Beyond T2 with three-electron density matrices: thiophosgene (CSCl₂) with C–Cl at 2.5 Å, (8e, 8o)

The model geometry is planar C2v, with these bond lengths in Å: each C–Cl 1.73; C–S 1.60. Angle: Cl1–C–Cl2 111°. From there C–Cl1 and C–Cl2 are set to 2.5 Å, the pieces moving rigidly. H is the Coulomb Hamiltonian of 8 electrons in the 8 natural orbitals of a ¹A₁ CASSCF/cc-pVDZ solution, with 24 inner orbitals (11 a₁, 2 a₂, 3 b₁, 8 b₂) kept full. This finite model is defined by its integrals in double precision, and its lower bounds say nothing about the continuum.

Orbitals (C2v labels; main atomic weights):
1 (a₁): σ(C–S); S 3p 49%, C 2s 36%
2 (b₁): π(C–S); S 3p 60%, C 2p 39%
3 (a₁): σ(C–Cl); C 2p 35%, Cl 3p 33%, C 2s 28%
4 (b₂): σ(C–Cl); Cl 3p 82%, C 2p 16%
5 (a₁): σ*(C–Cl); Cl 3p 67%, C 2s 16%
6 (b₁): π*(C–S); C 2p 59%, S 3p 40%
7 (b₂): σ*(C–Cl); C 2p 66%, Cl 3p 18%
8 (a₁): σ*(C–S); S 3p 41%, C 2p 30%

The determinant Φ with occupations |22220000⟩ lies at −1354.1645 hartree. E is H's lowest singlet eigenvalue, in millihartree (mEh) from there, and −E will be called the correlation energy. How much of the gap that the two-electron conditions leave do the four three-electron conditions close, and which of them matter?

Energy bounds are rounded outwards (lower ones down, upper ones up). The gaps and percentages that follow come from the printed numbers, except the last sentence's shares, which are rounded to add up to 100%.

⟨H⟩ is linear in the one- and two-electron density matrices (the moments), so its minimum under conditions that every state obeys is a lower bound, here certified in interval arithmetic. The minimizing moments are called the optimum. With annihilators a, occupations n = a†a and their total N, ⟨B†B⟩ ≥ 0 for any linear combination B of monomials aa (D), a†a† (Q) or a†a (G). For aaa (T1) or a†aa (T2), the three-electron terms cancel in ⟨B†B + BB†⟩ ≥ 0. The moments are spin-invariant, and obey the sum rules ⟨X(N − 8)⟩ = ⟨XS_z⟩ = 0 for X = 1 or a†a.

Full CI (492 ¹A₁ functions) gives a state Ψ with the leading weights |22220000⟩ 0.724, |22202000⟩ 0.127, |22111010⟩ 0.058, |20220200⟩ 0.025, |22022000⟩ 0.011, |11220101⟩ 0.0072. Ψ proves E ≤ −178.617 and is numerically exact, so a lower bound's gap to that is its own slack. With two-electron moments alone:
conditions | E ≥ | gap | gap over −E | seconds
DQG | −205.7 | 27.083 | 15% | 0.1
DQG+T1 | −189.63 | 11.013 | 6.2% | 0.3
DQG+T1+T2 | −180.111 | 1.494 | 0.84% | 1.9

T1 and T2 each ask only that a sum of two squares be positive. With three-electron moments as further unknowns, each square can be held positive alone: ⟨B†B⟩ ≥ 0 for B of type aaa (D3) and a†a†a† (Q3), which add up to T1, and a†aa (E3) and a†a†a (F3), which add up to T2. The sum rules, now also with X = a†a†aa, tie the 56 electron triples to the 28 pairs. The unknowns grow from 352 to 4,488, and the new conditions are matrices of these sizes, by spatial symmetry.
operators | a₁ | a₂ | b₁ | b₂
D3, Q3, spin 1/2 | 52 | 32 | 42 | 42
D3, Q3, spin 3/2 | 12 | 16 | 14 | 14
E3, F3, spin 1/2 | 160 | 96 | 128 | 128
E3, F3, spin 3/2 | 64 | 48 | 56 | 56

Each line below adds some of them to DQG+T1+T2. An eigenvalue is the least value of a condition's mean square over B with coefficients of norm 1, and the last column has those below −10⁻⁵ of the conditions left out, at the optimum found. That optimum is uncertified. Its three-electron moments do not enter ⟨H⟩ and need not be unique, so one violated inequality can sometimes be mended at no cost, even where the whole condition cannot.
added | E ≥ | gap over −E | share of the DQG+T1+T2 gap closed | seconds | eigenvalues
D3 and Q3 | −180.102 | 0.83% | 0.6% | 49 | E3 −0.012, F3 −0.012
E3 | −179.527 | 0.51% | 39% | 63 | D3 −0.00009, Q3 −0.0022, F3 −0.0033
F3 | −179.417 | 0.45% | 46% | 63 | D3 −0.0021, Q3 −0.00006, E3 −0.0033
E3 and F3 | −178.927 | 0.17% | 79% | 75 | D3 −0.00008, Q3 −0.00006
all four | −178.919 | 0.17% | 80% | 83 | –

With D3 and Q3, the optimum violates F3, for example on orbitals 1 [σ(C–S)], 3, 4 [σ(C–Cl)], 6 [π*(C–S)] and 7 [σ*(C–Cl)]. Take B₁ = a†₄↓a†₆↑a₆↓ and B₂ = a†₁↑a†₃↓a₇↓.
rounded mean of | Ψ | optimum
B₁†B₁ = (1−n₄↓)(1−n₆↑)n₆↓ = n₆↓ − n₄↓n₆↓ − n₆↑n₆↓ + n₄↓n₆↑n₆↓ | 0.0021 | 0.0023
B₂†B₂ = (1−n₁↑)(1−n₃↓)n₇↓ | 0.0008 | 0.0012
B₁†B₂ = a†₆↓a₆↑a₄↓a†₁↑a†₃↓a₇↓ = a†₁↑a†₃↓a†₆↓a₇↓a₆↑a₄↓ | 0.0000 | −0.0032
In the last column the cross term's size exceeds the Cauchy–Schwarz limit √(0.0023×0.0012) = 0.0017. For B = B₁ + B₂, ⟨B†B⟩ = 0.0023 + 0.0012 − 2×0.0032 = −0.0029, against 0.0029 in Ψ. T2 lets this pass, because the optimum's ⟨BB†⟩ is about 0.92, which makes up for it. Imposing this 2×2 block alone gains next to nothing.

With E3, the optimum violates F3, for example on orbitals 1 [σ(C–S)], 2 [π(C–S)], 6 [π*(C–S)] and 8 [σ*(C–S)]. Take B₁ = a†₆↑a†₈↑a₁↓ and B₂ = a†₁↑a†₂↑a₁↓.
rounded mean of | Ψ | optimum
B₁†B₁ = n₁↓(1−n₆↑)(1−n₈↑) = n₁↓ − n₁↓n₆↑ − n₁↓n₈↑ + n₁↓n₆↑n₈↑ | 0.93907 | 0.93745
B₂†B₂ = (1−n₁↑)n₁↓(1−n₂↑) | 0.00168 | 0.00106
B₁†B₂ = n₁↓a†₁↑a†₂↑a₈↑a₆↑ | −0.03434 | −0.03424
In the last column the cross term's size exceeds the Cauchy–Schwarz limit √(0.93745×0.00106) = 0.03152. For B = B₁ + 22B₂, ⟨B†B⟩ = 0.93745 + 484×0.00106 − 44×0.03424 = −0.05607, against 0.24123 in Ψ. T2 lets this pass, because the optimum's ⟨BB†⟩ is about 2.1, which makes up for it. Imposing this 2×2 block alone gains next to nothing.

With F3, the optimum violates E3, for example on orbitals 1 [σ(C–S)], 2 [π(C–S)], 6 [π*(C–S)], 7 [σ*(C–Cl)] and 8 [σ*(C–S)]. Take B₁ = a†₂↓a₇↑a₁↑ and B₂ = a†₆↓a₈↑a₇↑.
rounded mean of | Ψ | optimum
B₁†B₁ = n₁↑(1−n₂↓)n₇↑ = n₁↑n₇↑ − n₁↑n₂↓n₇↑ | 0.00226 | 0.00226
B₂†B₂ = (1−n₆↓)n₇↑n₈↑ | 0.00037 | −0.00001
B₁†B₂ = −n₇↑a†₁↑a†₆↓a₈↑a₂↓ | −0.00059 | −0.00052
The last column's −0.00001 for B₂ is already impossible, and the cross term makes it worse. For B = B₁ + 3B₂, ⟨B†B⟩ = 0.00226 − 9×0.00001 − 6×0.00052 = −0.00095, against 0.00205 in Ψ. T2 lets this pass, because the optimum's ⟨BB†⟩ is about 0.32, which makes up for it. Imposing this 2×2 block alone gains next to nothing.

The optima can be compared with Ψ. In this selection, n with no arrow counts both spins, and S is an orbital's spin.
rounded mean of | Ψ | all four | DQG+T1+T2 | DQG
n₁ | 1.973 | 1.973 | 1.972 | 1.961
n₂ | 1.909 | 1.908 | 1.905 | 1.882
n₃ | 1.879 | 1.878 | 1.875 | 1.865
n₄ | 1.649 | 1.649 | 1.648 | 1.638
n₅ | 0.377 | 0.378 | 0.379 | 0.393
n₆ | 0.095 | 0.096 | 0.099 | 0.117
n₇ | 0.092 | 0.092 | 0.094 | 0.107
n₈ | 0.026 | 0.026 | 0.027 | 0.037
a†₅↑a†₅↓a₄↓a₄↑ | −0.323 | −0.323 | −0.320 | −0.325
a†₆↑a†₆↓a₂↓a₂↑ | −0.174 | −0.174 | −0.175 | −0.190
a†₅↑a†₅↓a₃↓a₃↑ | −0.099 | −0.099 | −0.101 | −0.121
S₅·S₇ | −0.039 | −0.039 | −0.039 | −0.042
S₃·S₄ | −0.038 | −0.038 | −0.039 | −0.036

So −178.919 ≤ E ≤ −178.617. The three-electron conditions divide the gap by about 1.494/0.302 = 4.9, for 44 times the run time. What is left is the sum of the certificate's squares in Ψ. In the one found, before rounding, F3 holds 51%, E3 holds 44%, Q3 holds 3% and the others 2%.